Two-electron density-matrix bounds for BiN, (6e, 6o)

The bond length is set to 1.91 Å. H is the Coulomb Hamiltonian of 6 electrons in the 6 natural orbitals of a ¹A₁ CASSCF/def2-TZVP (core potential on Bi) solution, with 12 inner orbitals (7 a₁, 1 a₂, 2 b₁, 2 b₂) kept full. This finite model is defined by its integrals in double precision, and its lower bounds say nothing about the continuum.

Orbitals (C2v labels; main atomic weights):
1 (a₁): σ; N 2p 62%, Bi 6p 34%
2 (b₁), 3 (b₂): π; N 2p 54%, Bi 6p 45%
4 (b₁), 5 (b₂): π*; Bi 6p 53%, N 2p 45%
6 (a₁): σ*; Bi 6p 49%, N 2p 27%

The determinant Φ with occupations |222000⟩ lies at −267.8943 hartree. E is H's lowest singlet eigenvalue, in millihartree (mEh) from there, and −E will be called the correlation energy. How closely does each positivity condition bound E, and what does it forbid?

Energy bounds are rounded outwards (lower ones down, upper ones up). The gaps and percentages that follow come from the printed numbers, and are rounded down where marked ≥.

⟨H⟩ is linear in the one- and two-electron density matrices (the moments), so its minimum under conditions that every state obeys is a lower bound, here certified in interval arithmetic. The minimizing moments are called the optimum. With annihilators a, occupations n = a†a and their total N, ⟨B†B⟩ ≥ 0 for any linear combination B of monomials aa (D), a†a† (Q) or a†a (G). For aaa (T1) or a†aa (T2), the three-electron terms cancel in ⟨B†B + BB†⟩ ≥ 0. The moments are spin-invariant, and obey the sum rules ⟨X(N − 6)⟩ = ⟨XS_z⟩ = 0 for X = 1 or a†a. So the 6 electrons form 6 singlet and 9 triplet pairs, as do the 6 holes. The 120 distinct moments fill blocks of these sizes.
operators | A₁ | A₂ | B₁ | B₂
D, Q, spin 0 | 9 | 4 | 4 | 4
D, Q, spin 1 | 3 | 4 | 4 | 4
G, spin 0 | 12 | 8 | 8 | 8
G, spin 1 | 12 | 8 | 8 | 8
T1, spin 1/2 | 18 | 16 | 18 | 18
T1, spin 3/2 | 4 | 8 | 4 | 4
T2, spin 1/2 | 56 | 48 | 56 | 56
T2, spin 3/2 | 22 | 24 | 22 | 22

H couples Φ by V = 145 mEh to a function with occupations |202200⟩ that lies Δ = 388 above it, so those two alone reach about Δ/2 − √(V² + Δ²/4) = −48. Full CI (55 ¹A₁ functions) gives a state Ψ with the leading weights |222000⟩ 0.835, |202200⟩ 0.039, |220020⟩ 0.039, |211110⟩ 0.034, |112101⟩ 0.014, |121011⟩ 0.014 and occupations 1.942, 1.847, 1.847, 0.153, 0.153, 0.057. Ψ proves E ≤ −168.91 and is numerically exact, so a lower bound's gap to that is its own slack. Among cheaper upper bounds, CISD (19 functions) gives −145, CISDT (36 functions) gives −145 and CISDTQ (51 functions) gives −167.70.

In the ladder, Pauli caps each spin orbital at one electron. An eigenvalue is the least value of a condition's mean square over B with coefficients of norm 1, and the last column has those below −10⁻⁵ of the next two conditions, at each optimum.
conditions | E ≥ | gap | gap over −E | seconds | eigenvalues
D | −1236 | 1067.09 | 632% | 0.02 | Q −1.8, G −3.8
D+Pauli | −1197 | 1028.09 | 609% | 0.02 | Q −0.93, G −2.4
DQ | −1068 | 899.09 | 532% | 0.03 | G −1.7, T1 −0.43
DG | −181.78 | 12.87 | 7.6% | 0.04 | Q −0.074, T1 −0.064
DQG | −178.58 | 9.67 | 5.7% | 0.05 | T1 −0.010, T2 −0.018
DQG+T1 | −175.91 | 7.00 | 4.1% | 0.08 | T2 −0.0081
DQG+T2 | −171.20 | 2.29 | 1.4% | 0.2 | –
DQG+T1+T2 | −171.20 | 2.29 | 1.4% | 0.2 | –

D alone lets orbital 1 [σ] hold 2.25 electrons, and Pauli closes 3.7% of the D gap.

The D+Pauli optimum violates Q, for example on orbitals 1 [σ] and 3 [π]. Take B₁ = a†₃↑a†₃↓ and B₂ = a†₁↑a†₁↓.
rounded mean of | Ψ | D+Pauli
B₁†B₁ = (1−n₃↑)(1−n₃↓) = 1 − n₃↑ − n₃↓ + n₃↑n₃↓ | 0.051 | 0.491
B₂†B₂ = (1−n₁↑)(1−n₁↓) = 1 − n₁↑ − n₁↓ + n₁↑n₁↓ | 0.012 | −0.117
B₁†B₂ = a₃↓a₃↑a†₁↑a†₁↓ = a†₁↑a†₁↓a₃↓a₃↑ | 0.006 | −0.642
The last column's −0.117 for B₂ is already impossible, and the cross term makes it worse. For B = B₁ + B₂, ⟨B†B⟩ = 0.491 − 0.117 − 2×0.642 = −0.910, against 0.075 in Ψ. In all, Q closes 13% of the D+Pauli gap. Imposing this 2×2 block alone gives E ≥ −1193, or 3.1% of the gain from Q. All of Q on these 2 orbitals gives E ≥ −1193, or 3.1% of that gain.

The DQ optimum violates G, for example on orbitals 1 [σ], 2, 3 [π], 4, 5 [π*] and 6 [σ*]. Take B₁ = a†₅↑a₃↑, B₂ = a†₁↑a₆↑ and B₃ = a†₂↓a₄↓.
rounded mean of | Ψ | DQ
B₁†B₁ = n₃↑(1−n₅↑) = n₃↑ − n₃↑n₅↑ | 0.917 | 0.718
B₂†B₂ = (1−n₁↑)n₆↑ = n₆↑ − n₁↑n₆↑ | 0.026 | 0.282
B₃†B₃ = (1−n₂↓)n₄↓ = n₄↓ − n₂↓n₄↓ | 0.070 | 0.282
B₁†B₂ = a†₃↑a₅↑a†₁↑a₆↑ = −a†₁↑a†₃↑a₆↑a₅↑ | 0.043 | 0.450
B₁†B₃ = a†₃↑a₅↑a†₂↓a₄↓ = a†₂↓a†₃↑a₅↑a₄↓ | 0.112 | 0.437
B₂†B₃ = a†₆↑a₁↑a†₂↓a₄↓ = −a†₂↓a†₆↑a₄↓a₁↑ | 0.019 | −0.079
For B = B₁ − B₂ − B₃, the last column gives ⟨B†B⟩ = 0.718 + 0.282 + 0.282 − 2×0.450 − 2×0.437 − 2×0.079 = −0.650, against 0.741 in Ψ. In all, G closes 99% of the DQ gap. Imposing this 3×3 block alone gives E ≥ −1045, or 2.6% of the gain from G.

The DG optimum violates Q, for example on orbitals 2 [π] and 4 [π*]. Take B₁ = a†₄↑a†₄↓ and B₂ = a†₂↑a†₂↓.
rounded mean of | Ψ | DG
B₁†B₁ = (1−n₄↑)(1−n₄↓) = 1 − n₄↑ − n₄↓ + n₄↑n₄↓ | 0.898 | 0.899
B₂†B₂ = (1−n₂↑)(1−n₂↓) = 1 − n₂↑ − n₂↓ + n₂↑n₂↓ | 0.051 | 0.051
B₁†B₂ = a₄↓a₄↑a†₂↑a†₂↓ = a†₂↑a†₂↓a₄↓a₄↑ | −0.206 | −0.235
In the last column the cross term's size exceeds the Cauchy–Schwarz limit √(0.899×0.051) = 0.214. For B = B₁ + 4B₂, ⟨B†B⟩ = 0.899 + 16×0.051 − 8×0.235 = −0.165, against 0.066 in Ψ. In all, Q closes 25% of the DG gap. Imposing this 2×2 block alone gives E ≥ −181.67, or 3.4% of the gain from Q. All of Q on these 2 orbitals gives E ≥ −181.67, or 3.4% of that gain.

The DQG optimum violates T1, for example on orbitals 2, 3 [π] and 4, 5 [π*]. Take B₁ = a₅↓a₃↑a₂↑ and B₂ = a₄↓a₄↑a₂↑ (braces are anticommutators).
rounded mean of | Ψ | DQG
{B₁†, B₁} = n₂↑n₃↑n₅↓ + (1−n₂↑)(1−n₃↑)(1−n₅↓) = 1 − n₂↑ − n₃↑ − n₅↓ + n₂↑n₃↑ + n₂↑n₅↓ + n₃↑n₅↓ | 0.0105 | 0.0039
{B₂†, B₂} = n₂↑n₄↑n₄↓ + (1−n₂↑)(1−n₄↑)(1−n₄↓) | 0.0019 | −0.0003
{B₁†, B₂} = [n₂↑ + (1−n₂↑)]a†₃↑a†₅↓a₄↓a₄↑ = a†₃↑a†₅↓a₄↓a₄↑ | 0.0000 | −0.0038
The last column's −0.0003 for B₂ is already impossible, and the cross term makes it worse. For B = B₁ + B₂, ⟨B†B + BB†⟩ = 0.0039 − 0.0003 − 2×0.0038 = −0.0040, against 0.0124 in Ψ. In all, T1 closes 28% of the DQG gap. Imposing this 2×2 block alone gives E ≥ −178.56, or 0.7% of the gain from T1. All of T1 on these 4 orbitals gives E ≥ −178.32, or 9.7% of that gain.

The DQG optimum violates T2, for example on orbitals 1 [σ], 2, 3 [π] and 6 [σ*]. Take B₁ = a†₃↓a₃↑a₁↑, B₂ = a†₂↓a₂↑a₁↑ and B₃ = a†₆↓a₆↑a₁↑.
rounded mean of | Ψ | DQG
{B₁†, B₁} = n₁↑n₃↑(1−n₃↓) + (1−n₁↑)(1−n₃↑)n₃↓ = n₃↓ + n₁↑n₃↑ − n₁↑n₃↓ − n₃↑n₃↓ | 0.0209 | 0.0220
{B₂†, B₂} = n₁↑n₂↑(1−n₂↓) + (1−n₁↑)(1−n₂↑)n₂↓ | 0.0209 | 0.0220
{B₃†, B₃} = n₁↑n₆↑(1−n₆↓) + (1−n₁↑)(1−n₆↑)n₆↓ | 0.0044 | 0.0022
{B₁†, B₂} = [n₁↑ + (1−n₁↑)]a†₂↓a†₃↑a₃↓a₂↑ = a†₂↓a†₃↑a₃↓a₂↑ | −0.0146 | −0.0222
{B₁†, B₃} = [n₁↑ + (1−n₁↑)]a†₃↑a†₆↓a₆↑a₃↓ = a†₃↑a†₆↓a₆↑a₃↓ | 0.0027 | 0.0036
{B₂†, B₃} = [n₁↑ + (1−n₁↑)]a†₂↑a†₆↓a₆↑a₂↓ = a†₂↑a†₆↓a₆↑a₂↓ | 0.0027 | 0.0036
For B = B₁ + B₂ − B₃, the last column gives ⟨B†B + BB†⟩ = 0.0220 + 0.0220 + 0.0022 − 2×0.0222 − 2×0.0036 − 2×0.0036 = −0.0126, against 0.0062 in Ψ. In all, T2 closes 76% of the DQG gap. Imposing this 3×3 block alone gives E ≥ −178.33, or 3.4% of the gain from T2. All of T2 on these 4 orbitals gives E ≥ −178.03, or 7.5% of that gain.

The DQG+T1 optimum violates T2, for example on orbitals 2 [π], 4, 5 [π*] and 6 [σ*]. Take B₁ = a†₆↓a₆↑a₄↑, B₂ = a†₂↓a₄↑a₂↑ and B₃ = a†₅↓a₅↑a₄↑.
rounded mean of | Ψ | DQG+T1
{B₁†, B₁} = n₄↑n₆↑(1−n₆↓) + (1−n₄↑)(1−n₆↑)n₆↓ = n₆↓ + n₄↑n₆↑ − n₄↑n₆↓ − n₆↑n₆↓ | 0.0116 | 0.0127
{B₂†, B₂} = n₂↑(1−n₂↓)n₄↑ + (1−n₂↑)n₂↓(1−n₄↑) | 0.0116 | 0.0117
{B₃†, B₃} = n₄↑n₅↑(1−n₅↓) + (1−n₄↑)(1−n₅↑)n₅↓ | 0.0112 | 0.0105
{B₁†, B₂} = −[n₄↑ + (1−n₄↑)]a†₂↓a†₆↑a₆↓a₂↑ = −a†₂↓a†₆↑a₆↓a₂↑ | −0.0027 | −0.0042
{B₁†, B₃} = [n₄↑ + (1−n₄↑)]a†₅↓a†₆↑a₆↓a₅↑ = a†₅↓a†₆↑a₆↓a₅↑ | −0.0049 | −0.0068
{B₂†, B₃} = −[n₄↑ + (1−n₄↑)]a†₂↑a†₅↓a₅↑a₂↓ = −a†₂↑a†₅↓a₅↑a₂↓ | −0.0052 | −0.0085
For B = B₁ + B₂ + B₃, the last column gives ⟨B†B + BB†⟩ = 0.0127 + 0.0117 + 0.0105 − 2×0.0042 − 2×0.0068 − 2×0.0085 = −0.0041, against 0.0088 in Ψ. In all, T2 closes 67% of the DQG+T1 gap. Imposing this 3×3 block alone gives E ≥ −175.76, or 3.2% of the gain from T2. All of T2 on these 4 orbitals gives E ≥ −175.70, or 4.5% of that gain.

The optima's moments, here and above, are uncertified. In this selection, n with no arrow counts both spins, and S is an orbital's spin.
rounded mean of | Ψ | DQG+T1+T2 | DQG+T1 | DQG | DQ
n₁ | 1.942 | 1.940 | 1.935 | 1.935 | 1.436
n₂, n₃ | 1.847 | 1.841 | 1.841 | 1.825 | 1.436
n₄, n₅ | 0.153 | 0.159 | 0.159 | 0.175 | 0.564
n₆ | 0.057 | 0.059 | 0.065 | 0.065 | 0.564
a†₄↑a†₄↓a₂↓a₂↑ | −0.206 | −0.208 | −0.212 | −0.229 | −0.414
a†₆↑a†₆↓a₁↓a₁↑ | −0.101 | −0.103 | −0.108 | −0.121 | −0.349
a†₅↑a†₅↓a₂↓a₂↑ | −0.026 | −0.024 | −0.024 | −0.022 | 0.009
S₂·S₃ | −0.022 | −0.025 | −0.026 | −0.033 | 0.017
S₂·S₄ | −0.021 | −0.020 | −0.025 | −0.019 | 0.000

So −171.20 ≤ E ≤ −168.91. CISD provably holds at least 145/178.58 ≥ 81.1% of the correlation energy by DQG, and 145/171.20 ≥ 84.6% by DQG+T1+T2.